Three qubits on a triangle with XX coupling, and one mode with transverse coupling

With Pauli matrices X, Y, Z and an untruncated oscillator a, in units of a's quantum,
H = 0.25(Z₁ + Z₂ + Z₃) + 0.5(X₁X₂ + X₁X₃ + X₂X₃) + a†a + 0.5(X₁ − X₃)(a + a†).
Bound the ground energy E from below, by sums of squares and by constraints on the ground state's moments.

Bounds are rounded outwards (lower ones down, upper ones up). Gaps and percentages come from the printed numbers, unless stated otherwise.

H is real and commutes with Z₁Z₂Z₃(−1)^(a†a) and the relabelling (3 → 1, 1 → 3, a → −a). A Ritz state with up to 12 quanta gives E ≤ −1.82002124, which is S ≈ 0.747 below the uncoupled level at −1.073. Dropping the square A†A with A = 0.5(X₁ − X₃) + a leaves −0.5 + 0.25(Z₁ + Z₂ + Z₃) + 0.5(X₁X₂ + X₂X₃) + X₁X₃, so E ≥ −1.8918, a gap of 0.096 S.

Any other squares A†A may be dropped too, if what remains acts on the qubits alone. Letting A combine a, a† and qubit operators of the same symmetry gives −1.8370, closing 76% of that gap. Further terms in A, the best pair first, with the runners-up in brackets:
X₁X₃a and X₁X₃a†: −1.8213, 98% closed (in their place, the pair with X₁Z₂X₃a would reach about −1.8225 and that with Z₁Z₂Z₃a −1.8289).
Y₁Y₃a and Y₁Y₃a†: −1.82059, 99% closed (in their place, the pair with Z₁Z₃a would reach about −1.82059 and that with Y₁Z₂Y₃a −1.82060).
(i(X₁Y₃a + Y₁X₃a)) and (i(X₁Y₃a† + Y₁X₃a†)): −1.82026, 99.7% closed (in their place, the pair with (i(X₁Z₂Y₃a + Y₁Z₂X₃a)) would reach about −1.82026 and that with (Z₁a + Z₃a) −1.82026).

Pruned and rounded, such a certificate is H = R + Σ Qᵢⱼvᵢ†vⱼ, with Q positive semidefinite and given by its lower triangle:
v = (X₁ − X₃, i(Y₁ − Y₃), X₁Z₃ − Z₁X₃, i(X₁X₂Y₃ − Y₁X₂X₃), a, a†),
Q = [0.26; −0.066, 0.084; 0.024, −0.07, 0.064; −0.004, 0.005, −0.004, 0.001; 0.477, −0.04, −0.035, −0.002, 0.98; 0.023, −0.04, 0.035, −0.002, 0, 0.02].
Expanding reproduces H's terms with oscillators, here up to adjoints and relabelling:
X₁a: 0.477 + 0.023 = 0.5
a†a: 0.98 + 0.02 = 1
iY₁a: 0.04 − 0.04 = 0
X₁Z₃a: −0.035 + 0.035 = 0
iX₁X₂Y₃a: 0.002 − 0.002 = 0
What remains is R = −0.838 + 0.07(Z₁ + Z₃) + 0.25Z₂ + 0.518(X₁X₂ + X₂X₃) + 0.74X₁X₃ + 0.296Y₁Y₃ − 0.278Z₁Z₃ + 0.008(X₁X₂Z₃ + Z₁X₂X₃), whose lowest eigenvalue gives E ≥ −1.846. This short version closes 64% of the first gap.

Allowing every A that is linear in the oscillator is the same as minimizing ⟨H⟩ over moments of degree 2 with all ⟨A†A⟩ ≥ 0, and gives −1.82013. An eigenstate also has ⟨[H, O]⟩ = 0, which that optimum violates. Of the most violated cases, these four gain most, with shares from unrounded bounds:
[H, iX₁Y₂a²] = −iY₂a + iX₁Y₂X₃a − Z₂a² + 0.5(X₁X₂a² − Y₁Y₂a²) − 2iX₁Y₂a² − X₁Z₂X₃a² has the mean −6.8e-4. Imposed alone, it closes under 1% of what is left.
[H, X₁a] = −0.5 + 0.5X₁X₃ − X₁a + 0.5iY₁a has the mean 6.7e-4. Imposed alone, it closes under 1% of what is left.
[H, X₁Z₂a] = −0.5Z₂ + 0.5X₁Z₂X₃ − iY₂a − X₁Z₂a + 0.5iY₁Z₂a − iX₁Y₂X₃a has the mean −6.7e-4. Imposed alone, it closes under 1% of what is left.
[H, X₁Z₂X₃a²] = X₁Z₂a − Z₂X₃a − i(X₁Y₂a² + Y₂X₃a²) − 2X₁Z₂X₃a² + 0.5i(X₁Z₂Y₃a² + Y₁Z₂X₃a²) has the mean 0.0019. Imposed alone, it closes under 1% of what is left.
A ground state has ⟨O†[H, O]⟩ ≥ 0 as well, since O cannot lower its energy. One case limits the fourth moment:
O = a²: ⟨X₁a†²a − X₃a†²a + 2a†²a²⟩ ≤ 0.

In the table O runs over the products whose commutator fits the degree, and ⟨Oᵢ†[H, Oⱼ]⟩ is a positive matrix. A row keeps the bound from a subset of its constraints if that came out higher.
constraints | moments | lower bound | gap/S | time
degree 2: squares | 59 | −1.82013 | 1.5e-4 | 20 ms
and [H, O] | 59 | −1.8200299 | 1.2e-5 | 30 ms
and O†[H, O] | 59 | −1.8200299* | 1.2e-5 | 0.2 s
degree 4: squares alone | 137 | −1.82013 | 1.5e-4 | 0.2 s
and O†[H, O] for O = a² | 137 | −1.8200232 | 2.6e-6 | 0.1 s
and [H, O] | 137 | −1.82002162 | 5.1e-7 | 0.1 s
and O†[H, O] | 137 | −1.82002162* | 5.1e-7 | 2 s
*Proved, but the solver was too inaccurate to tell whether these constraints give more.
Squares of degree 4 alone gain nothing, as their quartic terms cannot cancel. The solver's residuals are bounded with the ground state's ‖aᵏψ‖ ≤ 1, which follows from taking those powers for O. Maximizing ⟨H⟩ under the last row's constraints gives E ≤ −1.819994 with no trial state.

With ⟨H⟩ held below the Ritz bound, the sixth row encloses these moments of the equal mixture of ground states:
moment | first row's optimum (uncertified) | proved
⟨Z₁⟩ | −0.279 | [−0.2787, −0.2785]
⟨Z₂⟩ | −0.989 | [−0.9892, −0.9891]
⟨X₁X₂⟩ | −0.029 | [−0.0284, −0.0283]
⟨X₁X₃⟩ | −0.913 | [−0.9139, −0.9138]
⟨X₁a⟩ | −0.916 | [−0.9158, −0.9157]
⟨a²⟩ | 0.916 | [0.9157, 0.9158]
⟨a†a⟩ | 0.883 | [0.8833, 0.8834]